The one-dimensional soft-Coulomb model of [Li–H–H–H]²⁺

Four electrons on a continuous line repel by w(r) = 1/√(r² + 0.25), in atomic units. Fixed nuclei of charges 3, 1, 1 and 1 at x = −4.5, −1.5, 1.5 and 4.5 attract each with v(x) = −3/√((x + 4.5)² + 0.25) − 1/√((x + 1.5)² + 0.25) − 1/√((x − 1.5)² + 0.25) − 1/√((x − 4.5)² + 0.25). E is the lowest singlet, and E′ the lowest triplet. Nuclear repulsion is not included.

Bounds, including those on v and orbital energies, are rounded outwards (lower ones down, upper ones up). Gaps come from the printed numbers.

Cutting the line at ±11 with Neumann conditions can only lower E, and v ≥ −0.710 outside. With one, two, three or four electrons out there, their repulsion dropped and the rest bounded as below, the energy is at least −10.494 − 0.710 = −11.204, −8.377 − 2 × 0.710 = −9.797, −4.897 − 3 × 0.710 = −7.027 or −4 × 0.710 = −2.840. So a lower bound for |x| < 11 holds on the whole line, up to −11.204.

At the nuclei, v(−4.5) = −6 − 1/√9.25 − 1/√36.25 − 1/√81.25 = −6.606, v(−1.5) = −3/√9.25 − 2 − 1/√9.25 − 1/√36.25 = −3.481, v(1.5) = −3/√36.25 − 1/√9.25 − 2 − 1/√9.25 = −3.156 and v(4.5) = −3/√81.25 − 1/√36.25 − 1/√9.25 − 2 = −2.828. Inside the cuts, orbitals 1 to 5 have energies of at least −4.897, −2.875, −2.541, −2.361, −2.026. Dropping w gives E ≥ −2 × 4.897 − 2 × 2.875 = −15.544.

A preliminary trial state gives E ≤ −12.1. Bazley's inequality w ≥ P[P(w + c)⁻¹P]⁻¹P − c holds for any projection P and shift c > 0. If P keeps the orbital products with energy under the cutoff −12.1 + 6c, all others stay at or above −12.1, and a finite matrix gives the bound. Projected singly, the pairs in the orbitals (1,1,2,2), even or odd under exchange, would trade means for harmonic means:
pair | number | ⟨w⟩ | 1/⟨1/(w + 0.05)⟩ − 0.05
(1,1) even | 1 | 1.459 | 1.309
(1,2) odd | 3 | 0.680 − 0.081 ≈ 0.599 | 0.479
(1,2) even | 1 | 0.680 + 0.081 ≈ 0.761 | 0.525
(2,2) even | 1 | 0.878 | 0.596
First order is about −15.544 + 1.459 + 3 × 0.599 + 0.761 + 0.878 ≈ −10.649. The cutoff −11.8 keeps 90 singlets and gives −12.245. The best trial state's main configurations in the first eight orbitals have these uncertified weights.
orbitals | energy | in that matrix's lowest state | in the best trial state
(1,1,2,4) | −2 × 4.897 − 2.875 − 2.361 = −15.030 | 0.3876 | 0.3873
(1,1,2,5) | −2 × 4.897 − 2.875 − 2.026 = −14.695 | 0.1665 | 0.1532
(1,1,3,4) | −2 × 4.897 − 2.541 − 2.361 = −14.696 | 0.1421 | 0.1450
(1,1,3,5) | −2 × 4.897 − 2.541 − 2.026 = −14.361 | 0.1096 | 0.1061
(1,1,2,3) | −2 × 4.897 − 2.875 − 2.541 = −15.210 | 0.0960 | 0.0969
(1,1,3,3) | −2 × 4.897 − 2 × 2.541 = −14.876 | 0.0537 | 0.0552
(1,1,4,4) | −2 × 4.897 − 2 × 2.361 = −14.516 | 0.0110 | 0.0121
all others | – | 0.0335 | 0.0442

Rayleigh–Ritz with walls at ±11 gives upper bounds, and gaps are relative to w's effect, 3.41.
c | cutoff | Neumann states | lower | upper | gap | time
0.05 | −11.8 | 90 | −12.25 | −12.10 | 4.4% | 0.12 s
0.3 | −10.3 | 262 | −12.189 | −12.125 | 1.9% | 0.23 s
0.7 | −7.9 | 1119 | −12.159 | −12.133 | 0.76% | 1.1 s
So −12.159 ≤ E ≤ −12.133. Removing electrons in turn (the least spin is lowest, by Lieb–Mattis) leaves [Li–H–H–H]³⁺ in [−10.489, −10.477], costing 1.644 to 1.682, then [Li–H–H–H]⁴⁺ in [−8.37605, −8.37587], costing 2.10095 to 2.11313, then [Li–H–H–H]⁵⁺ in [−4.89672, −4.89671], costing 3.47915 to 3.47934.

The same method encloses the other state.
state | bound without w (inside the cuts) | main orbitals and weight | lower | upper | minus E
lowest triplet | −15.210 | (1,1,2,4), 42% | −12.150 | −12.124 | [−0.017, 0.035]

Moving the four nuclei gives:
spacings | nuclear repulsion | that plus E | E′ − E (≥ 0 by Lieb–Mattis)
2, 2, 2 | 5w(2) + 4w(4) + 3w(6) = 3.9159 | [−9.646, −9.608] | [0.035, 0.110]
2.5, 2.5, 2.5 | 5w(2.5) + 4w(5) + 3w(7.5) = 3.1563 | [−9.580, −9.541] | [0, 0.064]
3, 3, 3 | 5w(3) + 4w(6) + 3w(9) = 2.6412 | [−9.518, −9.491] | [0, 0.035]
3.5, 3.5, 3.5 | 5w(3.5) + 4w(7) + 3w(10.5) = 2.2696 | [−9.495, −9.454] | [0, 0.052]
4.5, 4.5, 4.5 | 5w(4.5) + 4w(9) + 3w(13.5) = 1.7701 | [−9.496, −9.413] | [0, 0.083]